Rydberg blockade on a 26-site patch of the maple-leaf lattice, at detuning Δ = −1

26 atoms sit on a triangular grid of spacing 1 (dots are empty):
 .   .   .   1   .   .
   .   2   3   .   .   .
 .   4   5   .   .   .
   .   6   7   8   9   .
10  11  12  13  14   .
  15  16   .  17  18   .
 .  19  20  21  22  23
   .  24  25   .   .  26
A radius of 1.3 blockades 49 pairs. No such pair may be doubly excited. In units of half the Rabi frequency, H = −Σ σˣᵢ − Δk on the allowed configurations, where k counts excited atoms and Δ = −1. Bound the lowest energy E₀.

Bounds, including those on Hψ/ψ, ⟨k⟩ and the cliques' levels, are rounded outwards (lower ones down, upper ones up). Widths come from the printed bounds.

Keeping the blockade only inside the cliques {1,3}, {2,4,5}, {6,11,12}, {7,8,13}, {9,14}, {10}, {15,16,19}, {17,21}, {18,22,23}, {20,24,25}, {26} enlarges the space, which can only lower the energy. Each clique is then a superatom whose drive grows as √size, with lowest level −(−1 + √(1 + 4×3))/2 > −1.303, −(−1 + √(1 + 4×2))/2 = −1 and −(−1 + √(1 + 4×1))/2 > −0.619, so E₀ ≥ −6×1.303 − 3×1 − 2×0.619 = −12.056.

Off-diagonal elements are ≤ 0, so E₀ ≥ min Hψ/ψ for any ψ > 0 (Barta). The N(k) configurations with k excitations leave at most F(k) atoms free to be excited. Take ψ = 0.47ᵏ. Then Hψ/ψ (last column) is lowest for an excited set that leaves the most free:
k | N | such a set | its free atoms | F | −k/0.47 + k − 0.47F ≥
0 | 1 | {} | {1…26} | 26 | −12.22
1 | 26 | {1} | {2,4…26} | 24 | −12.41
2 | 276 | {1,26} | {2,4…22,24,25} | 22 | −12.6
3 | 1557 | {1,2,26} | {6…22,24,25} | 19 | −12.32
4 | 5099 | {1,2,9,26} | {6,7,10,11,12,13,15…22,24,25} | 16 | −12.04
5 | 9966 | {1,2,6,10,26} | {8,9,13,14,16…22,24,25} | 13 | −11.75
6 | 11,541 | {1,9,18,21,24,26} | {2,4,5,6,7,10,11,12,13,15,16} | 11 | −11.94
7 | 7625 | {1,2,6,9,10,13,26} | {16,18…22,24,25} | 8 | −11.66
8 | 2652 | {1,2,6,9,10,13,18,26} | {16,19,20,21,24,25} | 6 | −11.85
9 | 419 | {1,9,10,13,16,18,21,24,26} | {2,4,5,6} | 4 | −12.03
10 | 27 | {1,2,6,9,10,13,16,18,21,24} | {26} | 1 | −11.75
11 | 1 | {1,2,6,9,10,13,16,18,21,24,26} | {} | 0 | −12.41
So this ψ gives E₀ ≥ −12.60. From above, ψ = 0.4ᵏ weights the rows by N×0.16ᵏ, mostly k = 0 (4.3%), k = 1 (17.9%), k = 2 (30.4%), k = 3 (27.5%), k = 4 (14.4%) and k = 5 (4.5%). The unrounded weights give ⟨k⟩ ≥ 2.470, so E₀ ≤ −(−1 + 2/0.4)⟨k⟩ ≤ −9.88.

Now let ψ be any function of k. Barta gives E₀ ≥ −12.16 if every ratio r(k) = ψ(k+1)/ψ(k) has F(k)r(k) ≤ 12.16 + k − k/r(k−1). Rounding each down:
  r(0) = 12.16/26 → 0.4676
  r(1) = (12.16 + 1 − 1/0.4676)/24 → 0.4592
  r(2) = (12.16 + 2 − 2/0.4592)/22 → 0.4456
  r(3) = (12.16 + 3 − 3/0.4456)/19 → 0.4435
  r(4) = (12.16 + 4 − 4/0.4435)/16 → 0.4463
  r(5) = (12.16 + 5 − 5/0.4463)/13 → 0.4582
  r(6) = (12.16 + 6 − 6/0.4582)/11 → 0.4604
  r(7) = (12.16 + 7 − 7/0.4604)/8 → 0.4944
  r(8) = (12.16 + 8 − 8/0.4944)/6 → 0.6631
  r(9) = (12.16 + 9 − 9/0.6631)/4 → 1.8968
  r(10) = (12.16 + 10 − 10/1.8968)/1 → 16.8879
and finally 12.16 + 11 − 11/16.8879 ≈ 23 ≥ 0. This is a tridiagonal eigenproblem with squared off-diagonals (k+1)F(k) = 26, 48, 66, 76, 80, 78, 77, 64, 54, 40, 11. Rayleigh's upper bound replaces F(k) by its mean (k+1)N(k+1)/N(k), giving 26, 2²×276/26 ≈ 42.5, 3²×1557/276 ≈ 50.8, 4²×5099/1557 ≈ 52.4, 5²×9966/5099 ≈ 48.9, 6²×11541/9966 ≈ 41.7, 7²×7625/11541 ≈ 32.4, 8²×2652/7625 ≈ 22.3, 9²×419/2652 ≈ 12.8, 10²×27/419 ≈ 6.44, 11²×1/27 ≈ 4.48.

Barta's and Rayleigh's bounds, each optimized separately, with parameters counted after symmetry and widths relative to the 10.028 that driving provably gains:
  ψ(k), from the two tridiagonal eigenvalues (11 parameters): [−12.1533, −9.8880], 23%
  a factor per excited atom (26 parameters, 0.3 s): [−11.5638, −10.0117], 15%
  × a function of k (36 parameters, 1 s): [−10.9578, −10.0138], 9.4%
  × a factor per free atom (58 parameters, 8 s): [−10.1156, −10.0276], 0.88%
  × pair factors at distance 2 in the blockade graph (111 parameters, 93 s): [−10.0752, −10.0278], 0.47%
  eigenvector (all 39,190 configurations): [−10.0281, −10.0280]

Eigenvectors also give E₀ ≥ −9.4064 at Δ = −1.25 and −10.7148 at −0.75. By concavity in Δ, the ground state's ⟨k⟩ lies between 4(10.028 − 9.4064) = 2.4864 and 4(10.7148 − 10.028) = 2.7472.